The order of the levels of a Woods–Saxon well

In the continuum in three dimensions, H = −21∇² + V(r), in MeV and fm, with V(r) = −50/(1 + e^((r − 7)/0.5)). A level's label starts with its number of radial nodes plus one. In what order do the lowest levels come, and how short a proof does each step have?

Bounds are rounded outwards (lower ones down, upper ones up), and each staircase's heights away from the curve that it bounds, sometimes with an extra margin. Gaps between levels come from the printed numbers.

At a fixed energy ε, the reduced radial function obeys w″ = Qw, with Q = ℓ(ℓ + 1)/r² + (V − ε)/21. By Sturm's theorem its zeros count the sector's levels below ε, and raising Q can only remove zeros. So a staircase above Q can prove that one level is below ε, and a staircase below Q that the next is above. The table lists consecutive levels from a validated integration, with the running number of states, not counting spin. It then gives the gap to the next level, between the middles of their intervals and relative to the lower one's binding energy, a separating ε, and the fewest steps found for the two staircases, with at most 60 each and round radii.

level | E between | states | gap | ε | steps
1s | −45.67 and −45.66 | 1 | 9.5% | −44 | 3 + 3
1p | −41.32 and −41.31 | 4 | 13% | −39 | 9 + 4
1d | −35.99 and −35.98 | 9 | 5.9% | −34.5 | 15 + 11
2s | −33.85 and −33.84 | 10 | 12% | −32 | 6 + 8
1f | −29.80 and −29.79 | 17 | 11% | −28 | 15 + 21
2p | −26.44 and −26.43 | 20 | 14% | −25 | 28 + 9
1g | −22.83 and −22.82 | 29 | 19% | −21 | 16 + 16
2d | −18.49 and −18.48 | 34 | 8.3% | – | none found
3s | −16.95 and −16.94 | 35 | – | – | –

Two of these pairs of staircases are written out below. On a step of height ±k², let a be k times its length. Then y = w′/w becomes k(y + k tanh a)/(k + y tanh a) for +k², and k(y − k tan a)/(k + y tan a) for −k². w starts at zero, and the last step adds a zero if it's entered with y < −k. A wall is an infinitely high step, which starts w at zero or ends the count. Each row gives the radius where a step ends, its height (proved in interval arithmetic), a, the new y and the zeros so far. The proof itself uses unrounded a and y.

For 1d < −34.5, Q = 6/r² + 23/14 − 50/(21(1 + e^(2r − 14))), and a staircase above Q must give at least one zero:
r | height | a | y | zeros
1.25 | wall | – | ∞ | 0
1.95 | 3.102 | 1.233 | 2.088 | 0
2.45 | 0.84 | 0.4583 | 1.255 | 0
2.9 | 0.262 | 0.2303 | 0.8817 | 0
3.3 | −0.023 | 0.06066 | 0.6448 | 0
3.7 | −0.185 | 0.1720 | 0.4522 | 0
4.1 | −0.296 | 0.2176 | 0.2804 | 0
4.5 | −0.373 | 0.2443 | 0.1150 | 0
5.5 | −0.425 | 0.6519 | −0.3372 | 0
5.9 | −0.328 | 0.2291 | −0.5456 | 0
6.2 | −0.182 | 0.1280 | −0.7188 | 0
6.5 | 0.045 | 0.06364 | −0.8990 | 0
6.8 | 0.348 | 0.1770 | −1.085 | 0
7.3 | 0.912 | 0.4775 | −1.335 | 0
∞ | 1.697 | – | k ≈ 1.303 | 1

For 2s > −34.5, Q = 23/14 − 50/(21(1 + e^(2r − 14))), and a staircase below Q must give at most one zero:
r | height | a | y | zeros
4.9 | −0.739 | 4.212 | 0.4697 | 1
5.4 | −0.703 | 0.4192 | 0.07689 | 1
5.7 | −0.645 | 0.2409 | −0.1177 | 1
5.9 | −0.574 | 0.1515 | −0.2390 | 1
6.2 | −0.501 | 0.2123 | −0.4224 | 1
6.4 | −0.339 | 0.1164 | −0.5360 | 1
6.7 | −0.187 | 0.1297 | −0.7067 | 1
7 | 0.105 | 0.09721 | −0.8562 | 1
7.3 | 0.452 | 0.2017 | −0.9676 | 1
7.7 | 0.799 | 0.3575 | −1.051 | 1
∞ | 1.171 | – | k ≈ 1.082 | 1

For 1g < −21, Q = 20/r² + 1 − 50/(21(1 + e^(2r − 14))), and a staircase above Q must give at least one zero:
r | height | a | y | zeros
2.05 | wall | – | ∞ | 0
2.8 | 3.379 | 1.379 | 2.087 | 0
3.3 | 1.171 | 0.5411 | 1.343 | 0
3.7 | 0.458 | 0.2707 | 0.9982 | 0
4 | 0.084 | 0.08695 | 0.7880 | 0
4.3 | −0.125 | 0.1061 | 0.6064 | 0
4.6 | −0.288 | 0.1610 | 0.4388 | 0
4.9 | −0.416 | 0.1935 | 0.2756 | 0
5.2 | −0.512 | 0.2147 | 0.1104 | 0
5.9 | −0.568 | 0.5276 | −0.3029 | 0
6.2 | −0.46 | 0.2035 | −0.4878 | 0
6.5 | −0.267 | 0.1550 | −0.6669 | 0
6.8 | 0.008 | 0.02683 | −0.8307 | 0
7.1 | 0.325 | 0.1710 | −0.9747 | 0
7.5 | 0.716 | 0.3385 | −1.119 | 0
∞ | 1.208 | – | k ≈ 1.099 | 1

For 2d > −21, Q = 6/r² + 1 − 50/(21(1 + e^(2r − 14))), and a staircase below Q must give at most one zero:
r | height | a | y | zeros
1.2 | 2.78 | 2.001 | 1.729 | 0
1.6 | 0.96 | 0.3919 | 1.263 | 0
1.95 | 0.19 | 0.1526 | 0.9239 | 0
2.25 | −0.2 | 0.1342 | 0.6752 | 0
2.55 | −0.46 | 0.2035 | 0.4441 | 0
2.9 | −0.67 | 0.2865 | 0.1750 | 0
3.3 | −0.83 | 0.3644 | −0.1608 | 0
3.7 | −0.94 | 0.3878 | −0.5973 | 0
5.9 | −1.1 | 2.307 | 0.3435 | 1
6.2 | −0.98 | 0.2970 | 0.03668 | 1
6.5 | −0.83 | 0.2733 | −0.2163 | 1
6.8 | −0.6 | 0.2324 | −0.4279 | 1
7.1 | −0.3 | 0.1643 | −0.5958 | 1
7.4 | 0.04 | 0.06000 | −0.7108 | 1
7.9 | 0.37 | 0.3041 | −0.8109 | 1
∞ | 0.75 | – | k ≈ 0.8660 | 1